⁹⁶Pd in the f5/2–p3/2–p1/2–g9/2 shell model with a Gaussian force, spin 3

⁹⁶Pd is modelled as 18 protons outside an inert ⁷⁸Ni core, in the finite basis of the orbits 0f5/2, 1p3/2, 1p1/2 and 0g9/2 at ε = 0, 1.1, 2.5 and 4 MeV. They interact only through the force v exp(−r₁₂²/(0.6 b)²), for oscillator orbitals of length b, with v = −48 MeV in spin singlets and 24 MeV in triplets. Bound E, the lowest of the 89 levels with spin I = 3 and either parity.

Bounds are rounded outwards (lower ones down, upper ones up). Gaps come from the printed numbers, and each set of other percentages is rounded to sum to 100%, counting any unlisted rest.

Some diagonal elements of the interaction V, in MeV:
p3/2–p3/2, J = 0, 2: −0.98, −0.16
p3/2–p1/2, J = 1, 2: 0.17, −0.49
p3/2–g9/2, J = 3…6: −0.41, 0.06, −0.14, 0.09
p1/2–p1/2, J = 0: −0.41
p1/2–g9/2, J = 4, 5: 0.10, −0.21
g9/2–g9/2, J = 0, 2, 4, 6, 8: −1.05, −0.22, −0.11, −0.06, −0.03
Between J = 0 pairs in f5/2, p3/2, p1/2, g9/2, V ≈ [−0.84, −0.47, −0.29, −1.23; −0.47, −0.98, −0.81, −0.55; −0.29, −0.81, −0.41, −0.43; −1.23, −0.55, −0.43, −1.05].

Average over all determinants of (f5/2)⁶ (p3/2)⁴ (p1/2)² (g9/2)⁶. Pair counts times means of the unrounded V are 15·(−0.1525) for f5/2–f5/2, 24·(−0.0626) for f5/2–p3/2, 12·(−0.0562) for f5/2–p1/2, 36·(−0.1179) for f5/2–g9/2, 6·(−0.3004) for p3/2–p3/2, 8·(−0.2462) for p3/2–p1/2, 24·(−0.0661) for p3/2–g9/2, 1·(−0.4087) for p1/2–p1/2, 12·(−0.0708) for p1/2–g9/2 and 15·(−0.0956) for g9/2–g9/2. With Σε = 33.4, this centroid, taken without regard to spin, is 16.64.

H is the sum over 153 pairs of V + (ε₁ + ε₂)/17, whose lowest eigenvalues are at least −2.594 (J = 0⁺), −0.965 (J = 2⁺), −0.752 (J = 0⁺), −0.422 (J = 7⁻), −0.382 (J = 4⁺), −0.328 (J = 2⁺), −0.205 (J = 5⁻), −0.145 (J = 3⁻) and −0.003 (J = 4⁺). So E ≥ 153·(−2.594) ≥ −396.89. By Yang's bound one pair state holds at most 18·6/(2·22) = 27/11 pairs, so filling the multiplets gives E ≥ (27/11)·(−2.594) + (135/11)·(−0.965) + (27/11)·(−0.752) + (405/11)·(−0.422) + (243/11)·(−0.382) + (135/11)·(−0.328) + 27·(−0.205) + (189/11)·(−0.145) + (225/11)·(−0.003) ≥ −56.15.

Minimizing ⟨H⟩ over two-body density matrices that obey necessary conditions gives a lower bound. Coupled to good angular momentum, the matrix has 65 entries, with ⟨I²⟩ = 12 (which fixes the spin only on average). D, Q and G require ⟨O†O⟩ ≥ 0 for O = aa, a†a† and a†a, and T1 and T2 require ⟨O†O + OO†⟩ ≥ 0 for a†a†a† and a†a†a, in blocks labelled by the rank and parity of O. Where a row's optimum clearly violates a block not yet imposed, one is named.
conditions | blocks, largest size | E ≥ | gap | violated eigenvalue | time
D | 13, 6 | −261.98 | 9882% | G(1⁺): −23 | 30 ms
DQ | 26, 6 | 10.80 | 209% | G(3⁺): −0.37 | 50 ms
DG | 29, 9 | 14.31 | 84% | Q(0⁺): −0.094 | 70 ms
DQG | 42, 9 | 14.77 | 68% | T2(3/2⁺): −0.098 | 90 ms
+T1 | 63, 16 | 14.77 | 68% | T2(3/2⁺): −0.096 | 0.2 s
+T2 | 88, 50 | 14.85 | 65% | – | 1 s
From above, diagonalization in the better parity sector (264 states, 0.2 s) gives 16.69. So 14.85 ≤ E ≤ 16.69 MeV, with the lower bound from the +T2 row, whose own certificate isn't printed. Gaps to that upper bound are shares of 2.82 MeV, the depth of V's lowest eigenvalue.

In the trial state, the DQG certificate's squares make up its gap of 1.92 MeV (G 99%, Q 1%). Of its 16 G blocks, these matter most. Listed, from unrounded values, are the lowest eigenvalue at the DQ optimum, the MeV lost if the block is dropped, its squares' value in the trial state, and the main transitions in its leading square.
block | eigenvalue | loss | value | transitions
(3⁺) | −0.37 | 0.092 | 0.70 | 55% f5/2→f5/2, 14% p1/2→f5/2, 11% f5/2→p3/2
(1⁺) | −0.31 | 0.073 | 0.01 | 52% f5/2→f5/2, 19% p3/2→p3/2, 11% f5/2→p3/2
(2⁻) | −0.11 | 0.061 | 0.08 | 97% g9/2→f5/2
(4⁻) | −0.23 | 0.024 | 0.09 | 40% g9/2→f5/2, 37% g9/2→p1/2, 19% g9/2→p3/2
(5⁺) | −0.25 | 0.016 | 0.97 | 75% g9/2→g9/2, 25% f5/2→f5/2
(3⁻) | −0.15 | 0.0066 | 0.02 | 51% g9/2→f5/2, 46% g9/2→p3/2

The orbits' occupations (uncertified), and the number of pairs in the fullest J = 0 state:
optimum | f5/2 | p3/2 | p1/2 | g9/2 | pairs
DQ | 5.70 | 3.70 | 1.69 | 6.91 | 4.16
DQG | 5.93 | 3.96 | 1.95 | 6.16 | 1.85
+T1 | 5.93 | 3.96 | 1.95 | 6.16 | 1.85
+T2 | 5.93 | 3.96 | 1.95 | 6.16 | 1.80
diagonalization | 5.99 | 4.00 | 2.00 | 6.01 | 1.00

The lowest level of each of these spins, with the same H, has these two lower bounds and upper bound:
I | DQG | +T2 | E ≤
0 | 14.67 | 14.70 | 14.71
1 | 14.69 | 14.71 | 18.71
2 | 14.72 | 14.77 | 15.80
3 | 14.77 | 14.85 | 16.69
4 | 14.84 | 14.96 | 15.94
5 | 14.92 | 15.10 | 16.63
6 | 15.03 | 15.27 | 16.00
These figures can't order I = 1 against I = 0. Above the I = 0 level, I = 2 lies at 0.06 to 1.10, I = 4 lies at 0.25 to 1.24 and I = 6 lies at 0.56 to 1.30 MeV, and I = 3 and 5 lie above it too. A mixture of the I = 0 and 6 trial states has the same ⟨I²⟩ as I = 3 and an energy of at most 15.08, so no further positivity condition could lift that spin's bound above that energy.